⁴⁴Ti in the d3/2–f7/2 shell model with a Gaussian force, spin 0

⁴⁴Ti is modelled as six protons and six neutrons outside an inert ³²S core, in the finite basis of the orbits 0d3/2 and 0f7/2 at ε = 0 and 2.9 MeV. They interact only through the force v exp(−r₁₂²/(0.8 b)²), for oscillator orbitals of length b, with v = −48, −32, 16 and 80 MeV in triplet-even, singlet-even, triplet-odd and singlet-odd states. Bound E, the lowest of the 1,204 levels with spin I = 0 and either parity.

Bounds are rounded outwards (lower ones down, upper ones up). Gaps come from the printed numbers.

Diagonal elements of the interaction V, in MeV:
d3/2–d3/2, J = 0…3: −0.90, −0.33, −0.14, −1.68
d3/2–f7/2, J = 2…5: −2.42, −1.13, −0.31, −1.64 (T = 0) and 0.52, 0.05, 0.17, −0.90 (T = 1)
f7/2–f7/2, J = 0…7: −1.26, 0.46, −0.26, −0.19, −0.09, −0.57, −0.02, −1.86
Between J = 0 pairs in d3/2, f7/2, V ≈ [−0.90, −1.48; −1.48, −1.26].

Average over all determinants of protons (d3/2)⁴ (f7/2)², neutrons (d3/2)⁴ (f7/2)². Pair counts times means of the unrounded V, isospin 0 then 1, are 10·(−1.2730) + 18·(−0.2658) for d3/2–d3/2, 8·(−1.2756) + 24·(−0.1717) for d3/2–f7/2 and 2.25·(−0.9467) + 3.75·(−0.1308) for f7/2–f7/2. With Σε = 11.6, this centroid, taken without regard to spin, is −22.86.

H is the sum over 66 pairs of V + (ε₁ + ε₂)/11, whose lowest eigenvalues, with their (J, T), are at least −2.295 (0⁺, 1), −2.152 (2⁻, 0), −1.941 (1⁺, 0), −1.909 (3⁺, 0) and −1.378 (5⁻, 0). So E ≥ 66·(−2.295) ≥ −151.47. By Yang's bound one pair state holds at most 12·14/(2·24) = 7/2 pairs, so filling the multiplets gives E ≥ (21/2)·(−2.295) + (35/2)·(−2.152) + (21/2)·(−1.941) + (49/2)·(−1.909) + 3·(−1.378) ≥ −133.05.

Minimizing ⟨H⟩ over two-body density matrices that obey necessary conditions gives a lower bound. Coupled to good angular momentum, the matrix has 24 entries, with ⟨I²⟩ = 0. D, Q and G require ⟨O†O⟩ ≥ 0 for O = aa, a†a† and a†a, and T1 and T2 require ⟨O†O + OO†⟩ ≥ 0 for a†a†a† and a†a†a, in blocks labelled by the rank, parity and isospin of O. Where a row's optimum clearly violates a block not yet imposed, one is named.
conditions | blocks, largest size | E ≥ | gap | violated eigenvalue | time
D | 16, 2 | −130.37 | 1713% | G(0⁺, 1): −10 | 10 ms
DQ | 32, 2 | −127.14 | 1659% | G(1⁺, 0): −5.0 | 20 ms
DG | 40, 2 | −32.72 | 66% | Q(0⁺, 1): −0.095 | 20 ms
DQG | 56, 2 | −32.13 | 56% | T2(5/2⁻, 1/2): −0.11 | 30 ms
+T1 | 89, 7 | −31.78 | 50% | T2(7/2⁻, 1/2): −0.094 | 50 ms
+T2 | 128, 20 | −29.19 | 6.7% | – | 0.2 s
From above, diagonalization in the better parity sector (32,852 states, 2 s) gives −28.79. So −29.19 ≤ E ≤ −28.79 MeV, with the lower bound from the +T2 row, whose own certificate isn't printed. Gaps to that upper bound are shares of 5.93 MeV, the trial state's gain below the centroid.

In the trial state, the DQG certificate's squares make up its gap of 3.34 MeV (G 91%, Q 5%, D 4%). Of its 24 G blocks, these matter most. Listed, from unrounded values, are the lowest eigenvalue at the DQ optimum, the MeV lost if the block is dropped, its squares' value in the trial state, and the main transitions in its leading square (where that is well determined).
block | eigenvalue | loss | value | transitions
(0⁺, 1) | −1.86 | 22 | 0.01 | 56% f7/2→f7/2, 44% d3/2→d3/2
(2⁻, 1) | −0.70 | 4.6 | 0.98 | 86% f7/2→d3/2, 14% d3/2→f7/2
(1⁺, 1) | −2.73 | 3.1 | 0.83 | 55% f7/2→f7/2, 45% d3/2→d3/2
(3⁺, 0) | −5.00 | 0.81 | 0.06 | 77% f7/2→f7/2, 23% d3/2→d3/2
(5⁺, 0) | −1.80 | 0.55 | 0.13 | 100% f7/2→f7/2
(5⁻, 0) | −3.10 | 0.44 | 0.18 | 83% f7/2→d3/2, 17% d3/2→f7/2
(4⁻, 0) | −3.10 | 0.42 | 0.12 | 100% f7/2→d3/2
(1⁺, 0) | −5.00 | 0.26 | 0.09 | –

The orbits' occupations (uncertified), and the number of pairs in the fullest J = 0 isotriplet:
optimum | d3/2 | f7/2 | pairs
DQ | 4.00 | 8.00 | 40.82
DQG | 7.06 | 4.94 | 3.51
+T1 | 6.98 | 5.02 | 3.60
+T2 | 7.35 | 4.65 | 3.19
diagonalization | 7.42 | 4.58 | 3.23

The lowest level of each of these spins, with the same H, has these two lower bounds and upper bound:
I | DQG | +T2 | E ≤
0 | −32.13 | −29.19 | −28.79
2 | −32.11 | −29.98 | −27.83
4 | −32.06 | −29.89 | −27.28
6 | −31.97 | −29.69 | −26.90
8 | −31.83 | −29.39 | −26.33
10 | −31.66 | −28.98 | −26.46
These figures can't order I = 2, 4, 6, 8 or 10 against I = 0.